The one-dimensional soft-Coulomb model of [Be–H]⁺

Four electrons on a continuous line repel by w(r) = 1/√(r² + 1), in atomic units. Fixed nuclei of charges 4 and 1 at x = −3 and 3 attract each with v(x) = −4/√((x + 3)² + 1) − 1/√((x − 3)² + 1). E is the lowest singlet, and E′ the lowest triplet. Nuclear repulsion is not included.

Bounds, including those on v and orbital energies, are rounded outwards (lower ones down, upper ones up). Gaps come from the printed numbers.

Cutting the line at ±14 with Neumann conditions can only lower E, and v ≥ −0.421 outside. With one, two, three or four electrons out there, their repulsion dropped and the rest bounded as below, the energy is at least −7.001 − 0.421 = −7.422, −5.949 − 2 × 0.421 = −6.791, −3.376 − 3 × 0.421 = −4.639 or −4 × 0.421 = −1.684. So a lower bound for |x| < 14 holds on the whole line, up to −7.422.

At the nuclei, v(−3) = −4 − 1/√37 = −4.164 and v(3) = −4/√37 − 1 = −1.658. Inside the cuts, orbitals 1 to 6 have energies of at least −3.376, −2.175, −1.546, −1.361, −1.108, −0.865. Dropping w gives E ≥ −2 × 3.376 − 2 × 2.175 = −11.102.

A preliminary trial state gives E ≤ −7.78. Bazley's inequality w ≥ P[P(w + c)⁻¹P]⁻¹P − c holds for any projection P and shift c > 0. If P keeps the orbital products with energy under the cutoff −7.78 + 6c, all others stay at or above −7.78, and a finite matrix gives the bound. Projected singly, the pairs in the orbitals (1,1,2,2), even or odd under exchange, would trade means for harmonic means:
pair | number | ⟨w⟩ | 1/⟨1/(w + 0.1)⟩ − 0.1
(1,1) even | 1 | 0.815 | 0.777
(1,2) odd | 3 | 0.657 − 0.089 ≈ 0.568 | 0.527
(1,2) even | 1 | 0.657 + 0.089 ≈ 0.746 | 0.687
(2,2) even | 1 | 0.619 | 0.526
First order is about −11.102 + 0.815 + 3 × 0.568 + 0.746 + 0.619 ≈ −7.218. The cutoff −7.18 keeps 175 singlets and gives −7.805. The best trial state's main configurations in the first eight orbitals have these uncertified weights.
orbitals | energy | in that matrix's lowest state | in the best trial state
(1,1,2,4) | −2 × 3.376 − 2.175 − 1.361 = −10.288 | 0.7117 | 0.7081
(1,1,2,3) | −2 × 3.376 − 2.175 − 1.546 = −10.473 | 0.1265 | 0.1262
(1,1,2,5) | −2 × 3.376 − 2.175 − 1.108 = −10.035 | 0.0587 | 0.0569
(1,1,4,5) | −2 × 3.376 − 1.361 − 1.108 = −9.221 | 0.0179 | 0.0191
(1,1,4,4) | −2 × 3.376 − 2 × 1.361 = −9.474 | 0.0174 | 0.0179
(1,1,2,2) | −2 × 3.376 − 2 × 2.175 = −11.102 | 0.0156 | 0.0160
(1,1,2,6) | −2 × 3.376 − 2.175 − 0.865 = −9.792 | 0.0151 | 0.0148
all others | – | 0.0371 | 0.0410

Rayleigh–Ritz with walls at ±14 gives upper bounds, and gaps are relative to w's effect, 3.32.
c | cutoff | Neumann states | lower | upper | gap | time
0.1 | −7.18 | 175 | −7.805 | −7.784 | 0.63% | 0.18 s
0.3 | −5.98 | 515 | −7.7938 | −7.7864 | 0.22% | 0.40 s
0.5 | −4.78 | 1355 | −7.7901 | −7.7869 | 0.096% | 1.6 s
So −7.7901 ≤ E ≤ −7.7869. Removing electrons in turn (the least spin is lowest, by Lieb–Mattis) leaves [Be–H]²⁺ in [−7.0004, −6.9980], costing 0.7865 to 0.7921, then [Be–H]³⁺ in [−5.94864, −5.94861], costing 1.04936 to 1.05179, then [Be–H]⁴⁺ in [−3.37561, −3.37560], costing 2.57300 to 2.57304.

The same method encloses the other state.
state | bound without w (inside the cuts) | main orbitals and weight | lower | upper | minus E
lowest triplet | −10.473 | (1,1,2,4), 68% | −7.7891 | −7.7818 | [−0.0022, 0.0083]

Moving the two nuclei gives:
distance | nuclear repulsion | that plus E | E′ − E (≥ 0 by Lieb–Mattis)
5 | 4w(5) = 0.7845 | [−7.1457, −7.1390] | [0.0128, 0.0264]
5.5 | 4w(5.5) = 0.7155 | [−7.1395, −7.1324] | [0.0026, 0.0169]
6 | 4w(6) = 0.657596 | [−7.1326, −7.1293] | [0, 0.0083]
6.5 | 4w(6.5) = 0.6082 | [−7.1344, −7.1269] | [0, 0.0095]
7.5 | 4w(7.5) = 0.5287 | [−7.1330, −7.1254] | [0, 0.0087]